Ground-state bootstrap of two coupled Kerr oscillators

Bosonic modes a and b have, with no cut-off on the number of quanta,
  H = a†²a² + 0.5b†²b² − b†b + 0.25(a†b + b†a) + 2(a†b† + ab).
Bound its lowest eigenvalue E₀ on both sides.

Bounds, including derived ones, are rounded outwards (lower ones down, upper ones up). Widths and growth factors come from the printed numbers.

Means are taken in a ground state, averaged over (a, b) → (−a, −b) and complex conjugation, so they are real. The equations of motion are
  [a, H] = 2a†a² + 2b† + 0.25b
  [b, H] = b†b² + 2a† + 0.25a − b
Stationarity, ⟨[O, H]⟩ = 0, gives
  O = a²: 4⟨a†a³⟩ + 2⟨a²⟩ + 0.5⟨ab⟩ + 4⟨b†a⟩ = 0
  O = a†b: −2⟨a†b†a²⟩ + ⟨b†²ab⟩ + 2⟨a²⟩ + 0.25⟨a†a⟩ − ⟨b†a⟩ − 2⟨b²⟩ − 0.25⟨b†b⟩ = 0
  O = ab: 2⟨a†a²b⟩ + ⟨b†ab²⟩ + 0.25⟨a²⟩ + 2⟨a†a⟩ − ⟨ab⟩ + 0.25⟨b²⟩ + 2⟨b†b⟩ + 2 = 0
  O = b²: 2⟨b†b³⟩ + 0.5⟨ab⟩ + 4⟨b†a⟩ − ⟨b²⟩ = 0
No operator lowers the ground energy, so ⟨O†[H, O]⟩ ≥ 0:
  O = a: −2⟨a†²a²⟩ − 2⟨ab⟩ − 0.25⟨b†a⟩ ≥ 0
  O = a†: 2⟨a†²a²⟩ + 4⟨a†a⟩ + 2⟨ab⟩ + 0.25⟨b†a⟩ ≥ 0
  O = b: −⟨b†²b²⟩ − 2⟨ab⟩ − 0.25⟨b†a⟩ + ⟨b†b⟩ ≥ 0
  O = b†: ⟨b†²b²⟩ + 2⟨ab⟩ + 0.25⟨b†a⟩ + ⟨b†b⟩ − 1 ≥ 0
  O = a†a: −2⟨ab⟩ − 0.25⟨b†a⟩ ≥ 0
  O = a†b: 2⟨a†²b†a²b⟩ − ⟨a†b†²ab²⟩ − 2⟨a†a²b⟩ − 0.25⟨a†b†a²⟩ + 5⟨a†b†ab⟩ + 2⟨b†ab²⟩ + 0.25⟨b†²ab⟩ − ⟨b†²b²⟩ − 4⟨ab⟩ − 0.25⟨b†a⟩ + ⟨b†b⟩ ≥ 0

For a short certificate, H equals −8.5 + Σ v†Gv, where the positive pivots of G's Gaussian elimination show that it is a sum of squares:
  v = (ab, a², b†b, b†a, a†a, 1), G = [0.521, 0.004, 0, 0, −0.282, 1.829; 0.004, 0.608, 0, 0.282, 0, −0.141; 0, 0, 0.5, 0, −0.328, −0.9285; 0, 0.282, 0, 0.135, −0.004, −0.052; −0.282, 0, −0.328, −0.004, 0.392, −0.43915; 1.829, −0.141, −0.9285, −0.052, −0.43915, 8.4127], pivots ≈ 0.52, 0.61, 0.50, 0.0042, 0.018, 0.070
    v†Gv = a†²a² + 0.5b†²b² − 0.141(a†² + a²) − 0.3513a†a + 1.829(a†b† + ab) − 0.052(a†b + b†a) − 1.357b†b + 8.4127
  v = (b, a, a†), G = [0.357, 0.302, 0.171; 0.302, 0.264, 0.141; 0.171, 0.141, 0.0873], pivots ≈ 0.36, 0.0085, 0.0038
    v†Gv = 0.141(a†² + a²) + 0.3513a†a + 0.171(a†b† + ab) + 0.302(a†b + b†a) + 0.357b†b + 0.0873
So E₀ ≥ −8.5.

By themselves, squares O†O with O above degree 2 add nothing, since their leading terms can't cancel. They count in the rows that impose both ⟨O†O⟩ ≥ 0 and ⟨O†[H, O]⟩ ≥ 0. The table has the least and greatest ⟨H⟩ that the constraints allow, for all O up to a degree, from exactly checked semidefinite duals. The width between them is relative to 1.70, the best upper bound's gain over the best coherent state, whose energy is about −5.861.

constraints | free moments | lower | upper | width | seconds
squares only | 25 | −7.629 | none | — | 0.04
both, degree 2 | 35 | −7.627 | −3.85 | 2.2 | 0.1
both, degree 3 | 76 | −7.594 | −7.32 | 0.16 | 0.6
both, degree 4 | 138 | −7.577 | −7.508 | 0.041 | 5
both, degree 5 | 225 | −7.56560865 | −7.5605 | 0.0030 | 60

A trial state with 30 oscillator states a mode gives E₀ ≤ −7.56560863. With constraints left out at degree 4, each bound's distance from the opposite end of the best interval, [−7.56560865, −7.56560863], grows by the factor in brackets:

restriction | lower | upper
O above degree 2 only annihilates | −7.614 (×4.2) | −6.46 (×19)
O above degree 2 has at most one creation operator | −7.580 (×1.3) | −7.37 (×3.4)
no O above degree 2 mixes modes | −7.593 (×2.4) | −5.70 (×32)
⟨O†[H, O]⟩ ≥ 0 only to degree 3, stationarity kept | −7.577 (×1.0) | −7.508 (×1.0)
⟨O†O⟩ only to degree 3 | −7.579 (×1.2) | −7.475 (×1.6)

With ⟨H⟩ at most the trial state's energy, the constraints bound other means, beside uncertified values.

mean of | certified at degree 4 | an optimum with squares only
a†a | [1.679, 1.734] | 1.72
b†b | [2.87, 3.03] | 2.97
a†²a² | [2.09, 2.22] | 2.14
a†² + a² | [1.781, 1.831] | 1.85
a†b + b†a | [−2.796, −2.714] | −2.87
a†b† + ab | [−4.786, −4.749] | −4.78
a†b†ab | [5.739, 5.825] | 5.84

The best coherent state, rounded to a = −1.2 and b = 1.6, gives E₀ ≤ −5.849. On the Fock states |0, 1⟩, |1, 2⟩, |1, 4⟩, |2, 3⟩, |3, 4⟩,
  H = [−1, 2√2, 0, 0, 0; 2√2, −1, 0, 2√6, 0; 0, 0, 2, 0.5√2, 0; 0, 2√6, 0.5√2, 2, 4√3; 0, 0, 0, 4√3, 8],
and the vector (−0.49, 1, 0.07, −0.9, 0.42) gives E₀ ≤ −6.77. The ratio ⟨a†²a²⟩/⟨a†a⟩² is in [0.695, 0.788], so the number distribution is narrower than Poisson's. The covariance of a†a and b†b is positive, in [0.48, 1.01].